Weighted clusters for the SU(3) Heisenberg model on the pendant-spin Union Jack lattice, J = (1, 1, 1, 1)

SU(3) spins, each with three colours, sit on the infinite Union Jack lattice with one extra site hanging from every site. Its 2D cell has four sites (A, B, C, D), and A(1,0) is A shifted by (1,0) cells. Each cell's eight bonds form four symmetry classes:
class 1, J₁ = 1: A–A(1,0), A–A(0,1) (making a connected net)
class 2, J₂ = 1: A–B, A–B(1,0), A–B(0,−1), A–B(1,−1) (making a connected net)
class 3, J₃ = 1: A–C (to the pendant sites, making dimers)
class 4, J₄ = 1: B–D (to the pendant sites, making dimers)
H = Σ J Pᵢⱼ counts each bond once. Pᵢⱼ swaps two sites' colours. Bound the ground-state energy per site, e.

Bounds are rounded outwards (lower ones down, upper ones up). Unless stated otherwise, gaps and percentages come from the printed numbers.

Let p₁, p₂, p₃, p₄ be the means of ⟨P⟩ over each class. Then e = 0.5 p₁ + p₂ + 0.25 p₃ + 0.25 p₄. The contents of Young diagrams with at most three rows show p₄ ≥ −1 on a bond, 4p₂ + p₃ ≥ −2 on a five-arm star (A, B, C, B(1,0), B(0,−1), B(1,−1)) and 4p₁ + 4p₂ + p₃ ≥ −2 on a nine-arm star. Multiplying by 0.25, 0.125 and 0.125 and summing gives e ≥ −0.7500.

Any state bounds e from above. These repeat a unit along the given cell vectors, perhaps with commuting or disjoint gates on top, so that interval arithmetic can evaluate them on the infinite lattice.
optimized unit | repeated by | e ≤
eight unentangled spins | (1,1) (1,−1) | 10⁻⁶
one 8-site cluster | (1,1) (1,−1) | −0.2958
one 8-site cluster joined by one 3-site gate | (1,1) (1,−1) | −0.3383

For Anderson's cluster bound, spread one cell's total couplings, 2 for p₁, 4 for p₂, 1 for p₃ and 1 for p₄, over the matching terms in a cluster, to make an operator W. Averaged over its symmetry copies, ⟨W⟩ = 4e in the ground state, so e ≥ λ/4 for its lowest eigenvalue λ. The weights can be tuned, and other terms added with weights that cancel over equivalent places, since neither changes that average. These are four of 13 clusters tried with tuned weights, each the best trade-off of bound and simplicity in its size range, except II, picked as a weaker contrast:
I, a class-2 bond with six of its ten neighbours: A, B, C, D, A(−1,0), A(0,1), B(1,0), B(0,−1)
II, a class-1 bond with four of its 14 neighbours and two further sites: A, A(1,0), B(1,0), B(1,−1), C, C(1,0), D(1,0), D(1,−1)
III, a class-2 bond with eight of its ten neighbours: A, B, C, D, A(−1,0), A(0,1), B(1,0), B(0,−1), A(1,0), A(0,−1)
IV, a class-2 bond with nine of its ten neighbours: A, B, C, B(1,−1), A(−1,0), A(0,1), B(1,0), B(0,−1), A(1,0), A(0,−1), D

The table has certified lower bounds on e, with the number of free weights in brackets. The gap is from a row's best bound to the best trial state's energy, relative to 1.0050, that state's depth below the infinite-temperature energy 2/3.
cluster | sites | bonds by class | equal weights | tuned weights | added pair terms | added three-site terms | gap | seconds
I | 8 | 2+7+1+1 | −0.9217 | −0.7448 (3) | −0.7241 (5) | −0.7149 (11) | 37% | 0.9
II | 8 | 1+4+2+2 | −1.0878 | none free | none free | none free | 75% | 0.1
III | 10 | 4+9+1+1 | −0.8339 | −0.6620 (5) | −0.6286 (12) | not run | 29% | 2
IV | 11 | 4+12+1+1 | −0.7995 | −0.6028 (7) | −0.5778 (18) | not run | 24% | 13
On IV, tuned weights close 43% of the gap from −0.7995 and added pair terms 5.4%.

Number the sites of IV from 1 to 11. Each row's terms share its weight evenly.
for | terms | equal weight | mean in a ground state of that W | tuned weight
p₁ | 1–5, 1–6 | 1 | −0.280 | 1.039
p₁ | 1–9, 1–10 | 1 | −0.032 | 0.961
p₂ | 1–2 | 1/3 | 0.340 | 1.324
p₂ | 1–4 | 1/3 | 0.397 | 0.674
p₂ | 1–7, 1–8 | 2/3 | 0.265 | 1.378
p₂ | 2–5, 2–6 | 2/3 | −0.426 | 0.445
p₂ | 4–9, 4–10 | 2/3 | −0.582 | 0.044
p₂ | 5–8, 6–7 | 2/3 | −0.346 | 0.084
p₂ | 7–9, 8–10 | 2/3 | −0.730 | 0.051
p₃ | 1–3 | 1 | −0.936 | 1
p₄ | 2–11 | 1 | −0.983 | 1
Equal weights let p₂ be −0.730 on 7–9 but 0.397 on the equivalent 1–4. Tuning gives these two terms the weights 0.026 and 0.67, and both means become −0.242 in a mixture of the tuned W's lowest states. For the Young diagrams [6,4,1], [7,2,2], [5,4,2], [6,3,2], [7,3,1], W's lowest levels are −2.4111, −2.4110, −2.4109, −2.3959, −2.3755, and no other sector goes below the least of them. With these rounded weights, interval Cholesky factorization proves W ≥ −2.4111, so e ≥ −0.6028.

That optimum still tells apart operators that the lattice makes equivalent. Added terms equalize the sets (a), (b) and (c) in turn, each the best of up to four tried, using six of the eleven further free weights.
set | added terms | mean just before its turn | weight
(a) | P on 1–11 | 0.578 | 0.158
(a) | P on 5–11, 6–11 | −0.050 | −0.158
(b) | P on 2–3 | 0.291 | 0.1
(b) | P on 3–4 | −0.343 | −0.026
(b) | P on 3–7, 3–8 | −0.224 | −0.074
(c) | P on 2–9, 2–10 | 0.344 | 0.059
(c) | P on 4–5, 4–6 | 0.337 | 0.002
(c) | P on 5–7, 6–8 | 0.040 | −0.066
(c) | P on 7–10, 8–9 | 0.198 | 0.005
The eleven earlier weights are now 1.035, 0.965, 0.985, 0.642, 1.306, 0.875, 0.051, 0.099, 0.042, 1, 1. With this rounding, W ≥ −2.3203, so e ≥ −0.5801, a gain of 0.0227. With unrounded weights, the three steps bring 54%, 36% and 9% of the gain (99% in all, owing to rounding). The table's −0.5778 comes from a separate certificate, with all 18 free weights tuned to seven decimals.

The best lower bound is the table's entry for IV with added pair terms, whose certificate isn't printed. So −0.5778 ≤ e ≤ −0.3383, which is 0.3383 to 0.5778 below the unentangled state's 0.
uncertified mean | optimum of cluster IV | best trial state | difference × coefficient in e
p₁ | −0.0843 | 0.0484 | 0.0664
p₂ | −0.2352 | −0.0957 | 0.1395
p₃ | −0.4382 | −0.4294 | 0.0022
p₄ | −0.7635 | −0.6380 | 0.0314
The last column adds up to 0.2395, which is cluster IV's gap.

Retuning cluster I, without added terms, at other values of J₃ gives these bounds, beside its uncertified means:
J₃ | e ≥ | p₁ | p₂ | p₃ | p₄
0.25 | −0.7361 | −0.48 | −0.33 | 0.12 | −0.70
0.5 | −0.7319 | −0.47 | −0.32 | 0.01 | −0.71
0.75 | −0.7347 | −0.44 | −0.32 | −0.10 | −0.71
1.25 | −0.7674 | −0.29 | −0.29 | −0.49 | −0.74
1.5 | −0.8014 | −0.24 | −0.27 | −0.60 | −0.76
2 | −0.8864 | −0.13 | −0.25 | −0.76 | −0.77